The mixture A₁₀B in a one-dimensional trap, with Gaussian forces

Ten bosons A of mass 3 and one particle B of mass 1 move in ℝ, each with p²/2m + ½mx² (ħ = ω = 1). A pair at distance r has V = −0.5 exp(−r²) for AA and V = −1.5 exp(−r²) for AB. E is the ground-state energy.

Bounds, including those on the pairs' levels, are rounded outwards (lower ones down, upper ones up). The gap and percentages come from the printed numbers.

The total mass is 30 + 1 = 31. Post's identity makes H − 1/2 a sum of pair terms ½wp² + ½kr² + V, with k = mm′/31 and w = (m + m′)²/(31mm′). Bazley's projection certifies their levels.
pair | number | k | w | √(wk) | first order | level ≥
AA | 45 | 9/31 | 4/31 | 0.1935 | 0.0968 − 0.3873 | −0.3135
AB | 10 | 3/31 | 16/93 | 0.1290 | 0.0645 − 0.9820 | −1.1663
So E ≥ 0.5 − 45 × 0.3135 − 10 × 1.1663 = −25.2705.

The internal kinetic energy of A₁₀ can be reshared, since any normalized mix of pᵢ − P/N, pⱼ − P′/N′ and two species' relative momentum is conjugate to r, with P and P′ their total momenta. A share s from N bosons of total mass M gives like pairs w = 4s/M, and n unlike pairs √w = Σ√(s(N − 1)²/Mn) + √((M + M′)²/31MM′n). A gives 0.83 (was 30/31) to AA and 0.17 (was 1/31) to AB (0.32 s to optimize).
pair | w, rounded down | √(wk) | first order | level ≥
AA | 0.83 × 2/15 ≥ 0.11066 | 0.1792 | 0.0896 − 0.3932 | −0.3262
AB | [√(0.17 × 27/100) + √(31/300)]² ≥ 0.28697 | 0.1666 | 0.0833 − 0.9092 | −1.0806
Now E ≥ 0.5 − 45 × 0.3262 − 10 × 1.0806 = −24.9850.

From above take exp(−½Σar²), with a = 0.54 for AA and 0.43 for AB. A pair has ⟨r²⟩ = (1/2)R and ⟨exp(−r²)⟩ = (1 + R)^(−1/2), where R is its resistance in a network of conductances a. Modes within A have stiffness 10 × 0.54 + 1 × 0.43 = 5.83. Energies are rounded up.
pair | R | (1/4)a(1/m + 1/m′) | (1/4)kR | ⟨V⟩ | all such pairs
AA | 2/5.83 ≈ 0.3430532 | 0.090000 | 0.024900 | −0.431442 | −14.244390
AB | (9/10)/5.83 + 1/4.300 ≈ 0.386932 | 0.143334 | 0.009362 | −1.273689 | −11.209930
With the centre of mass, E ≤ −24.9543.

So −24.9850 ≤ E ≤ −24.9543. The gap 0.0307 is 0.095% of the trial state's Σ|⟨V⟩| = 32.2, and resharing closed 90% of Post's. Gaussians of the unrounded widths overshoot the reshared levels by totals of 0.0135 for AA and 0.0169 for AB, leaving 0.0003 for the trial state's extra kinetic energy and rounding.

Changing only AB gives:
V for AB | A's share to AB | Post | reshared | upper
1.5 exp(−r²) | 0.053 | −9.883 | −9.874 | −6.513
−0.75 exp(−r²) | 0.09 | −18.786 | −18.719 | −18.689
−3 exp(−r²) | 0.3 | −38.806 | −37.971 | −37.937